Weighted clusters for the spin-1/2 Heisenberg model on the NbO net

Spins 1/2 sit on the infinite NbO net (a cubic net of square-planar sites). Its 3D cell has three sites (A1 to A3), and A2(−1,−1,0) is A2 shifted by (−1,−1,0) cells. Each cell's six bonds are equivalent, with J = 1: A1–A2, A1–A2(−1,−1,0), A1–A3(−1,0,0), A1–A3(0,0,1), A2–A3, A2–A3(0,1,1).
H = Σ J Sᵢ·Sⱼ counts each bond once, with ħ = 1. Bound the ground-state energy per site, e.

Bounds are rounded outwards (lower ones down, upper ones up), and a tiny safety margin can shift even round values. Unless stated otherwise, gaps and percentages come from the printed numbers.

Let c be the mean of ⟨S·S⟩ over the bonds. Then e = 2c. Adding angular momenta shows 4c ≥ −3/2 on a four-arm star (A1, A2, A3(−1,0,0), A3(0,0,1), A2(−1,−1,0)). Multiplying by 0.5 gives e ≥ −0.7500.

Any state bounds e from above. These repeat a unit along the given cell vectors, perhaps with commuting or disjoint gates on top, so that interval arithmetic can evaluate them on the infinite lattice.
optimized unit | repeated by | e ≤
six unentangled spins | (1,1,0) (1,0,1) (0,1,1) | −0.5 + 10⁻⁶
six spins with 12 commuting gates exp(−iθSᶻSᶻ), one a bond, in local axes | (1,1,0) (1,0,1) (0,1,1) | −0.6394
one 12-site cluster | (1,1,2) (1,−1,0) (0,1,−1) | −0.5927
one 12-site cluster joined by three 4-site gates | (1,2,1) (1,0,1) (1,0,−1) | −0.6391

For Anderson's cluster bound, spread one cell's total coupling, 6 for c, over the matching terms in a cluster, to make an operator W. Averaged over its symmetry copies, ⟨W⟩ = 3e in the ground state, so e ≥ λ/3 for its lowest eigenvalue λ. The weights can be tuned, and other terms added with weights that cancel over equivalent places, since neither changes that average. These are six of 43 clusters tried with tuned weights, each the best trade-off of bound and simplicity in its size range, except V, picked as a weaker contrast:
I, A1 with its four neighbours: A1, A2, A3(−1,0,0), A3(0,0,1), A2(−1,−1,0)
II, a hexagon with two of its twelve neighbours: A1, A2, A3, A1(1,0,0), A2(0,−1,0), A3(0,0,1), A1(0,−1,0), A3(0,−1,0)
III, a bond with its six neighbours and three further sites: A1, A2, A1(1,1,0), A3(−1,0,0), A3(0,0,1), A2(−1,−1,0), A3, A3(0,1,1), A1(−1,−1,0), A3(−1,−1,0), A3(−1,0,1)
IV, A1 with its four neighbours and eight further sites: A1, A2(−1,−1,0), A2, A3(−1,0,0), A3(0,0,1), A1(−1,−1,0), A3(−1,−1,0), A3(−1,0,1), A2(−1,0,0), A2(0,−1,0), A2(0,0,1), A2(−1,−1,−1), A1(1,1,0)
V, A1 with its four neighbours and eight further sites: A1, A2, A3(−1,0,0), A3(0,0,1), A2(−1,−1,0), A1(1,1,0), A1(−1,−1,0), A1(1,0,1), A1(−1,0,−1), A2(1,1,0), A3(−2,0,−1), A3(1,0,2), A2(−2,−2,0)
VI, A1 with its four neighbours and ten further sites: A1, A2(−1,−1,0), A2, A3(−1,0,0), A3(0,0,1), A1(−1,−1,0), A3(−1,−1,0), A3(−1,0,1), A2(−1,0,0), A2(0,−1,0), A2(0,0,1), A2(−1,−1,−1), A1(1,1,0), A3, A3(0,1,1)

The table has certified lower bounds on e, with the number of free weights in brackets. The gap is from a row's best bound to the best trial state's energy, relative to that energy's magnitude, 0.6394.
cluster | sites | bonds | equal weights | tuned weights | added pair terms | added four-site terms | gap | seconds
I | 5 | 4 | −0.7501 | none free | none free | none free | 17% | <0.1
II | 8 | 8 | −0.8219 | −0.7492 (3) | −0.7237 (10) | −0.7229 (47) | 13% | 0.2
III | 11 | 10 | −0.7572 | −0.7259 (3) | −0.7051 (9) | −0.7046 (49) | 10% | 1
IV | 13 | 12 | −0.7971 | −0.7237 (6) | −0.6947 (24) | not run | 8.6% | 2
V | 13 | 12 | −0.8750 | −0.7465 (2) | −0.7225 (6) | −0.7214 (24) | 13% | 4
VI | 15 | 14 | −0.7612 | −0.7116 (4) | −0.6837 (18) | not run | 6.9% | 5
On VI, tuned weights close 41% of the gap from −0.7612 and added pair terms 23%. The 11 sites of III beat the 13 of V by 0.0168.

Number the sites of VI from 1 to 15. Each row's terms share its weight evenly.
for | terms | equal weight | mean in a ground state of that W | tuned weight
c | 1–2, 1–3 | 6/7 | −0.272 | 2.1
c | 1–4, 1–5 | 6/7 | −0.282 | 1.6
c | 2–6, 3–13 | 6/7 | −0.396 | 0.6
c | 2–7, 2–8, 3–14, 3–15 | 12/7 | −0.396 | 1.2
c | 4–9, 4–12, 5–10, 5–11 | 12/7 | −0.461 | 0.5
Equal weights let c be −0.461 on 4–9 but −0.272 on the equivalent 1–2. Tuning gives these two terms the weights 0.13 and 1.1, and both means become −0.356 in a mixture of the tuned W's lowest states. For total Sᶻ = 3/2, 5/2, 7/2, 9/2, 11/2, W's lowest levels are −2.1348, −2.1348, −2.1348, −1.8555, −1.4674, and no other sector goes below the least of them. With these rounded weights, interval Cholesky factorization proves W ≥ −2.1349, so e ≥ −0.7117. The table's −0.7116 comes from a separate certificate, with the weights tuned to seven decimals.

That optimum still tells apart operators that the lattice makes equivalent. Added terms equalize the sets (a), (b) and (c) in turn, each the best of up to four tried, using ten of the 14 further free weights.
set | added terms | mean just before its turn | weight
(a) | S·S on 1–7, 1–8, 1–14, 1–15 | 0.195 | 0.42
(a) | S·S on 1–9, 1–10, 1–11, 1–12 | 0.182 | −1.688
(a) | S·S on 2–4, 2–5, 3–4, 3–5 | 0.209 | 0.597
(a) | S·S on 6–7, 6–8, 13–14, 13–15 | 0.250 | 0.593
(a) | S·S on 7–10, 7–12, 8–9, 8–11, 9–15, 10–14, 11–15, 12–14 | 0.232 | 0.078
(b) | S·S on 1–6, 1–13 | 0.192 | −0.455
(b) | S·S on 2–3 | 0.192 | −0.118
(b) | S·S on 4–5 | 0.241 | 0.106
(b) | S·S on 7–8, 14–15 | 0.250 | 0.275
(b) | S·S on 9–12, 10–11 | 0.250 | 0.192
(c) | S·S on 2–14, 2–15, 3–7, 3–8 | −0.209 | 0.437
(c) | S·S on 4–6, 4–13, 5–6, 5–13 | −0.234 | −0.184
(c) | S·S on 4–10, 4–11, 5–9, 5–12 | −0.247 | −0.253
The five earlier weights are now 2.31, 1.368, 0.782, 1.652, −0.112. With this rounding, W ≥ −2.0588, so e ≥ −0.6863, a gain of 0.0254. With unrounded weights, the three steps bring 52%, 37% and 11% of the gain. The table's −0.6837 comes from a separate certificate, with all 18 free weights tuned to seven decimals.

The best lower bound is the table's entry for VI with added pair terms, whose certificate isn't printed. So −0.6837 ≤ e ≤ −0.6394, which is 0.1394 to 0.1837 below the unentangled state's −0.5. Quantum Monte Carlo on 1536 sites at temperature 1/40 gives an uncertified −0.6550 ± 0.0001, 65% of the way from the lower bound to the upper.